Ground-state energy of a 2:1 mixture of parallel dipoles with Z = 1 and 2 in 2 dimensions

Classical parallel dipoles of the species P and Q, with moments Z = 1 and 2, fill a plane in the proportions 2:1. The pair energy is Z_i Z_j/r³. The dipoles are normal to the plane, and there is one per unit area on average. Bound E₀, the infimum of the energy per formula unit P₂Q over all periodic arrangements, with any cell.

Bounds are rounded outwards (lower ones down, upper ones up). Gaps and other differences come from the printed bounds.

Write 1/r³ = (2/√π) ∫ √τ exp(−τr²) dτ. Each Gaussian is nonnegative and so is its transform, so it contributes at least the larger of 0 and ½[(16/3)π/τ − 6], from the mean density and ΣZ² = 6. They cross at τ = (8/9)π. Integrating gives Onsager's smearing bound, E₀ ≥ (4π/3) × 6 × (8/9)^(3/2) ≥ 21.06.

A crystal with the energy ε per particle at density 1 has ερ^(3/2) at density ρ. Coexisting crystals at equal pressure then have the mean energy ⟨ε^(2/5)⟩^(5/2), so the table gives ε^(2/5). It has the pure crystals and the best compounds tried (overall or for this composition), whose free parameters are tuned within a range.
formula | structure type | if unmixed | change | value, at most
P | triangular | – | – | 1.816362
Q | triangular | – | – | 3.162470
PQ | alternating rows (b/a = 1.49) | 2.489416 | 0.00078 | 2.490192
PQ₂ | double rows (b/a = 4.65) | 2.713767 | 0.00025 | 2.714020
PQ₂ | centred honeycomb | 2.713767 | 0.00092 | 2.714685
P₂Q | centred honeycomb | 2.265065 | −0.0030 | 2.262053
P₂Q | double rows (b/a = 4.3) | 2.265065 | 0.0026 | 2.267655
P₂Q | snub square | 2.265065 | 0.048 | 2.313086
The lowest combination with the right composition is P₂Q, with E ≤ 23.0876. Here P₂Q is p6mm with a = 1.861, Q at (0, 0), P at (1/3, 2/3).

More generally, replace each pair energy by a smooth h_ij(r) that is no larger. If the matrix of Fourier transforms ĥ_ij(k) is positive semidefinite, the sum of h over all pairs and self-pairs is a sum of squares over k, so keeping k = 0 alone gives E₀ ≥ [Σ n_i n_j ĥ_ij(0)/3 − Σ n_i h_ii(0)]/2, where n = 2, 1. A semidefinite program takes h_ij as a Gaussian-smoothed pair energy plus a polynomial in r² times a Gaussian, and interval arithmetic verifies it. Its dual is the relaxed optimum, a set of neighbour shells (uncertified, and counted only above 0.02 neighbours) that no crystal need have. The table has the nearest shell of each kind of pair. Gaps are relative to the size of the upper bound.
method | P around P | Q around P | Q around Q | lower bound | gap | seconds (per Gaussian width)
Gaussians | – | – | – | 21.06 | 8.8% | –
degree 3 | 2.86 at 0.98 | 3.4 at 1.13 | – | 22.919 | 0.73% | 0.1
degree 7 | 2.44 at 0.98 | 3.18 at 1.11 | 0.55 at 1.27 | 23.0033 | 0.37% | 0.2
degree 15 | 2.47 at 0.98 | 3.14 at 1.11 | 0.52 at 1.26 | 23.0094 | 0.34% | 0.6
degree 25 | 2.47 at 0.99 | 3.14 at 1.11 | 0.52 at 1.26 | 23.0095 | 0.34% | 1.0
So 23.0095 ≤ E₀ ≤ 23.0876. For comparison, P₂Q has 3 P around P at 1.07, 3 Q around P at 1.07 and 6 Q around Q at 1.86.

Do the species mix? For one species with Z = 1 at density 1, the same method proves an energy ε of at least 4.4463725 per particle. By scaling, a fully separated state, whatever its crystals, has E ≥ 3[Σ n (Z²ε)^(2/5)/3]^(5/2) ≥ 23.1644, and the pure crystals above give E ≤ 23.1645. The combination above is lower, so mixing saves between 0.0768 and 0.155 per formula unit.